29 particles with the logarithmic repulsion −ln r in a periodic 2D cell

29 identical classical particles lie in a periodic cell of area 29, which is a √3 : 2 rectangle. They and their images interact by v(r) = −ln r, in a uniform neutralizing background. Enclose e₀, the least value of the energy per particle e.

Bounds, including those on the frustration, are rounded outwards (lower ones down, upper ones up). Gaps come from the printed bounds.

The edges are 5.011, 5.787, and the wave exp(2πik·x) with indices (n₁ n₂) has k² = q/100.459, where q = 4n₁² + 3n₂². Take Ewald's split v = s + w with s = ½E₁(πr²), and let a hat denote the Fourier transform. Then e = b + ½ Σ s(r) + ½ Σ m ŵ(k). The first sum is over a particle's partners and images, averaged over particles, and the second over k ≠ 0, with m = |Σ exp(2πik·x)|²/841. The constant is b = [−ŝ(0) − w(0)]/2 = −0.680486. Both sums are nonnegative, so e₀ ≥ −0.6805.

A Bravais lattice fits if its reciprocal basis has integer indices with determinant ±29. The best found are:
basis | q | first three r (partners) | ½ Σ s | ½ Σ m ŵ | e, at most
(5 1) (1 6) | 103, 112 | 1.013 (2), 1.056 (2), 1.176 (2) | 0.00966 | 0.01199 | −0.65883
(2 −5) (5 2) | 91, 112 | 0.952 (2), 1.056 (2), 1.35 (2) | 0.01173 | 0.01486 | −0.65389
(4 3) (3 −5) | 91, 111 | 0.952 (2), 1.051 (2), 1.397 (2) | 0.01181 | 0.01498 | −0.65369
(3 4) (5 −3) | 84, 127 | 0.914 (2), 1.124 (2), 1.274 (2) | 0.013035 | 0.016755 | −0.65069
None of 304 numerical descents beats the first.

Following Delsarte and Yudin, move a function g(x) = Σ g_k cos(2πk·x)/29 from the first sum to the second. Both stay nonnegative if g lies below s summed over images and g_k ≥ −ŵ(k), and the bound rises by [g₀ − g(0)]/2. Linear programs find g, and Taylor bounds on boxes prove the inequality. Gaps are relative to the 0.0217 between b and the upper bound. Unused waves have g_k = 0, so their ½ Σ m ŵ is dropped, which is listed for the best trial on the same scale. The relaxed (dual) optimum can give an unused wave an impossible m ≤ −0.002, and the first with k² < 5.5 is named.
q up to | waves | lower bound | gap | dropped | violated | seconds
31 | 30 | −0.6781 | 89% | 55% | m(3 0) = −0.0063 | 0.1
67 | 64 | −0.6729 | 65% | 55% | m(0 5) = −0.64 | 0.3
112 | 110 | −0.66649 | 35% | 6.9% | m(0 7) = −0.051 | 0.5
223 | 206 | −0.66042 | 7.3% | under 0.1% | m(3 8) = −0.030 | 0.6
336 | 310 | −0.66023 | 6.5% | under 0.1% | m(7 7) = −0.083 | 0.8
499 | 454 | −0.66022 | 6.4% | under 0.1% | m(0 13) = −0.12 | 1.4
So −0.66022 ≤ e₀ ≤ −0.65883.

Some waves of the best certificate, with m averaged over those related by symmetry (uncertified; 0 means zero within the solvers' tolerance):
indices | number | q | k | ŵ | ŵ + g_k | m, relaxed | m, trial
(0 1) | 2 | 3 | 0.173 | 4.85 | 4.87 | 0 | 0
(1 0) | 2 | 4 | 0.200 | 3.53 | 3.54 | 0 | 0
(1 1) | 4 | 7 | 0.264 | 1.84 | 1.84 | 0 | 0
(4 2) | 4 | 76 | 0.870 | 0.0195 | 0.00944 | 0 | 0
(1 5) | 4 | 79 | 0.887 | 0.0171 | 0.00838 | 0 | 0
(3 4) | 4 | 84 | 0.914 | 0.0138 | 0.00510 | 0 | 0
(2 5) | 4 | 91 | 0.952 | 0.0102 | 0.00300 | 0 | 0
(4 3) | 4 | 91 | 0.952 | 0.0102 | 0.00261 | 0 | 0
(5 0) | 2 | 100 | 0.998 | 0.00701 | 0 | 0.0087 | 0
(5 1) | 4 | 103 | 1.013 | 0.00620 | 1.2×10⁻⁷ | 0 | 0.50
(0 6) | 2 | 108 | 1.037 | 0.00505 | 0 | 0.22 | 0
(3 5) | 4 | 111 | 1.051 | 0.00448 | 0 | 0.031 | 0
(1 6) | 4 | 112 | 1.056 | 0.00430 | 0 | 0.27 | 0.50
(4 4) | 4 | 112 | 1.056 | 0.00430 | 0 | 0.31 | 0
(5 2) | 4 | 112 | 1.056 | 0.00430 | 0 | 0.29 | 0
(2 6) | 4 | 124 | 1.111 | 0.00267 | 0 | 0.10 | 0
(5 3) | 4 | 127 | 1.124 | 0.00237 | 0 | 0.32 | 0
(4 5) | 4 | 139 | 1.176 | 0.00149 | 0 | 0.016 | 0.50
(3 6) | 4 | 144 | 1.197 | 0.00123 | 0.00019 | 0 | 0
(6 0) | 2 | 144 | 1.197 | 0.00123 | 0 | 0.064 | 0
(6 7) | 4 | 291 | 1.702 | 6.13×10⁻⁶ | 9.5×10⁻⁵ | 0 | 0.50
Over all waves, and from unrounded values, the trial's ½ Σ (ŵ + g_k) m is 8% of the gap, with 7% from (6 7), and its pairs' s − g is the rest.

The infinite triangular crystal has e = −0.660559. This cell provably frustrates it, by between 0.00033 and 0.0018 per particle.